The second electron miniband of an InAs/InP superlattice with six layers in 24.5 nm

At zero in-plane momentum, an electron's envelope u(z) has H = −(d/dz) p (d/dz) + V, with p = (38.1/m) meV nm² for a relative mass m. These model layers repeat without end:

layer | material | d (nm) | V (meV) | m
1 | InP | 2.5 | 600 | 0.08
2 | InAs | 6 | 0 | 0.023
3 | InP | 3.5 | 600 | 0.08
4 | InAs | 5 | 0 | 0.023
5 | InP | 1.5 | 600 | 0.08
6 | InAs | 6 | 0 | 0.023

Enclose miniband 2 for all Bloch vectors, in meV.

All bounds are rounded outwards (lower ones down, upper ones up). Widths, gaps and percentages come from the printed bounds.

A free (Neumann) cut lets u jump, so it can only lower the levels. A hard (Dirichlet) one forces u = 0, and can only raise them. Neither leaves any dependence on the Bloch vector. Cutting all six interfaces leaves boxes with levels V + p(jπ/d)², from j = 0 if free and j = 1 if hard. Here p ≈ 476.3, 1656.5, 476.3, 1656.5, 476.3, 1656.5 and pπ²/d² ≈ 752.1, 454.1, 383.7, 654.0, 2089, 454.1. Rounded outwards, the free levels start 0, 0, 0 and the hard ones 455, 455, 654.

Cutting through the middles of layers 1, 3 and 5 leaves three wells.

between layers | lowest free levels ≥ | lowest hard levels ≤
1 and 3 | 113.1, 521.2 | 132.2, 637.4
3 and 5 | 124.0 | 181.1
5 and 1 | 98.8, 508.9 | 151.2, 716.0

Sorted, these put miniband 2 in [113.1, 151.2] and miniband 3 above 124.0, which doesn't separate them.

Each level is certified by a count. A layer's solution with end values u and w gives ⟨H − E⟩ = a(u² + w²) − 2buw, where q = √(|E − V|/p), a = pq cot qd and b = pq/sin qd (hyperbolic if E < V). Adding these forms gives an exact Schur complement, a cyclic matrix in which neighbouring interfaces couple by −b (the last by +b if u is antiperiodic). So the levels below E number Σ ⌊qd/π⌋, over layers with E > V, plus that matrix's negative pivots (Wittrick–Williams).

By Floquet theory the bottom of miniband 2 is the second antiperiodic level. At E = 123.1, with p and q unrounded in the later columns:

layer | E − V | q | qd | a | b
1 | −476.9 | 1.0007 | 2.502 | 483.02 | 78.63
2 | 123.1 | 0.2726 | 1.636 | −29.31 | 452.52
3 | −476.9 | 1.0007 | 3.502 | 477.44 | 28.74
4 | 123.1 | 0.2726 | 1.363 | 95.20 | 461.50
5 | −476.9 | 1.0007 | 1.501 | 526.41 | 223.57
6 | 123.1 | 0.2726 | 1.636 | −29.31 | 452.52

From the interface before layer 1, the diagonal is 453.71, 453.71, 448.13, 572.64, 621.61, 497.10 and the corner entry 452.52. These rounded entries have pivots 454, 440, −17.2, 621, 278, 4.4, of the same signs as the exact ones, so the count is 0 + 1 = 1 and the bottom is above 123.1.

The top of miniband 2 is the second periodic level. At E = 126:

layer | E − V | q | qd | a | b
1 | −474 | 0.9976 | 2.494 | 481.65 | 79.00
2 | 126 | 0.2758 | 1.655 | −38.46 | 458.48
3 | −474 | 0.9976 | 3.492 | 476.01 | 28.96
4 | 126 | 0.2758 | 1.379 | 88.73 | 465.40
5 | −474 | 0.9976 | 1.496 | 525.29 | 224.01
6 | 126 | 0.2758 | 1.655 | −38.46 | 458.48

From the interface before layer 1, the diagonal is 443.19, 443.19, 437.55, 564.74, 614.02, 486.83 and the corner entry −458.48. These rounded entries have pivots 443, 429, −52.3, 581, 241, −3.7, of the same signs as the exact ones, so the count is 0 + 2 = 2 and the top is below 126.

Bisecting on the same count gives the levels for each choice of cut:

cut at | bottom ≥ | top ≤ | excess over the last row's width | time
every interface | 0 | 455 | 1.6×10⁴% | –
every barrier | 113.1 | 151.2 | 1261% | 0.3 s
middle of layer 1 only | 115.4 | 129.4 | 400% | 72 ms on average
middle of layer 2 only | 121.6 | 162.9 | 1375% | –
middle of layer 3 only | 122.29 | 127.03 | 69% | –
middle of layer 4 only | 122.98 | 129.50 | 133% | –
middle of layer 5 only | 122.7 | 145.2 | 704% | –
middle of layer 6 only | 112.8 | 149.2 | 1200% | –
no cut | 123.14 | 125.94 | – | 74 ms

The free cut in layer 1 loses about 7.7 at the bottom. Adding γu² just after it and subtracting γu² just before it changes nothing in the uncut crystal, but makes the bound 121.48 at γ = 420, 123.14 at γ = 830 and 119.76 at γ = 1700 meV nm. These γ are chosen from the uncut crystal's edge state, as about half, once and twice its p(du/dz)/u ≈ 830 there.

With no cut, the bottom is also at most 123.15 and the top at least 125.93, so the width lies in [2.78, 2.80]. Miniband 1 ends in [110.22, 110.23], so the gap below lies in [12.91, 12.93]. Miniband 3 starts in [162.92, 162.93], so the gap above lies in [36.98, 37.00].